Bounds along a uniform stretch of two electrons on charges 3/2 and 5/4

Two electrons move in the continuum around fixed point charges: X(1) and X(2) are a distance R apart. In atomic units Ĥ = h₁ + h₂ + 1/r₁₂ + 1.875/R, with h = −∇²/2 − (3/2)/r_X(1) − (5/4)/r_X(2), and the last term of Ĥ is the Coulomb energy among the centres. The point group is C∞v, of whose rotations about the z axis only multiples of 45° are used to sort the states. Enclose the lowest singlet and triplet at R = 0.8, 1.5 and 3, and the two-electron levels between those sizes.

Bounds are rounded outwards (lower ones down, upper ones up), with a²L rounded down and the tangents' coefficients up. Gaps come from the printed numbers.

Certified lower bounds on the lowest few levels of h are:

R | 1σ | 2σ | 1π | 3σ
0.8 | −2.6677 | −1.0882 | −0.8888 | −0.7871
1.5 | −2.0783 | −1.2600 | −0.8066 | −0.6798
3 | −1.5625 | −1.2507 | −0.6588 | −0.5480

The electrons' repulsion is positive, so filling those levels gives a lower bound, called bare. Bazley's bound restores part of the repulsion, by the Cauchy–Schwarz inequality 1/r₁₂ ≥ (Q r₁₂ Q)⁻¹ on a set Q of orbital pairs. Correlated Gaussians give the upper bound. If that lies below Bazley's bound ρ on the next level of the same symmetry (or a later one, if several are treated together), their residual, weighted by the inverse kinetic energy, gives a third lower bound (Temple and Lehmann). The lowest singlet has no node and so is totally symmetric, while for other spins the lower bounds are taken over every symmetry and Gaussians are tried in the likeliest. The leading configurations' weights are uncertified. These first tables omit the Coulomb energy among the centres, and give in brackets the gap to the upper bound as a share of the trial function's mean electron repulsion W.

R | lowest singlet found | W | bare | Bazley | ρ | best enclosure
0.8 | ¹Σ⁺ (1σ)² 96% | 0.972 | −5.3354 | −4.3066 (5.1%) | −3.089 | [−4.25676912, −4.25676608] (0.00031%)
1.5 | ¹Σ⁺ (1σ)² 94% | 0.723 | −4.1566 | −3.3738 (4.8%) | −2.603 | [−3.33938894, −3.33938321] (0.00079%)
3 | ¹Σ⁺ (1σ)² 48%, 1σ 2σ 46% | 0.400 | −3.1250 | −2.5470 (2.7%) | −2.257 | [−2.5363061, −2.5362920] (0.0035%)

R | lowest triplet found | W | bare | Bazley | ρ | best enclosure
0.8 | ³Σ⁺ 1σ 2σ 92%, 1σ 4σ 6% | 0.510 | −3.7559 | −3.1932 (1.1%) | −3.075 | [−3.188036, −3.187735] (0.059%)
1.5 | ³Σ⁺ 1σ 2σ 97% | 0.490 | −3.3383 | −2.8280 (1.7%) | −2.434 | [−2.8199015, −2.8198802] (0.0043%)
3 | ³Σ⁺ 1σ 2σ 99% | 0.327 | −2.8132 | −2.4785 (1.1%) | −1.854 | [−2.47488481, −2.47488206] (0.00084%)

R | triplet − singlet with Bazley's bounds | with the best
0.8 | [1.06356608, 1.118865] | [1.06873008, 1.06903412]
1.5 | [0.51138321, 0.5539198] | [0.51948171, 0.51950874]
3 | [0.0577920, 0.07211794] | [0.06140719, 0.06142404]

Scaling lengths by R turns R²Ĥ into a kinetic energy plus R times a fixed potential, so for the total energy R²E is concave. At each size a, adding the centres' unrounded energy gives totals L ≤ E ≤ U. Chords of a²L bound R²E from below, and the trial function, of kinetic energy T, gives the tangent a²T + a(U − T)R from above. U is raised by 0.0001, which covers the rounding of T for R ≥ a/2.

a | singlet [L, U] | T | a²L | tangent | halfway to the next size
0.8 | [−1.9131, −1.9129] | 2.8229 | −1.2244 | 1.8067 − 3.7886R | E(1.15) ∈ [−2.25, −1.95]
1.5 | [−2.0894, −2.0892] | 1.9322 | −4.7012 | 4.3475 − 6.0321R | E(2.25) ∈ [−2.17, −1.82]
3 | [−1.9114, −1.9111] | 1.7258 | −17.2026 | 15.5322 − 10.9107R | —

a | triplet [L, U] | T | a²L | tangent | halfway to the next size
0.8 | [−0.8443, −0.8438] | 2.5038 | −0.5404 | 1.6025 − 2.6780R | E(1.15) ∈ [−1.54, −1.12]
1.5 | [−1.5700, −1.5697] | 2.3193 | −3.5325 | 5.2185 − 5.8335R | E(2.25) ∈ [−2.00, −1.58]
3 | [−1.8499, −1.8497] | 1.9853 | −16.6491 | 17.8677 − 11.5050R | —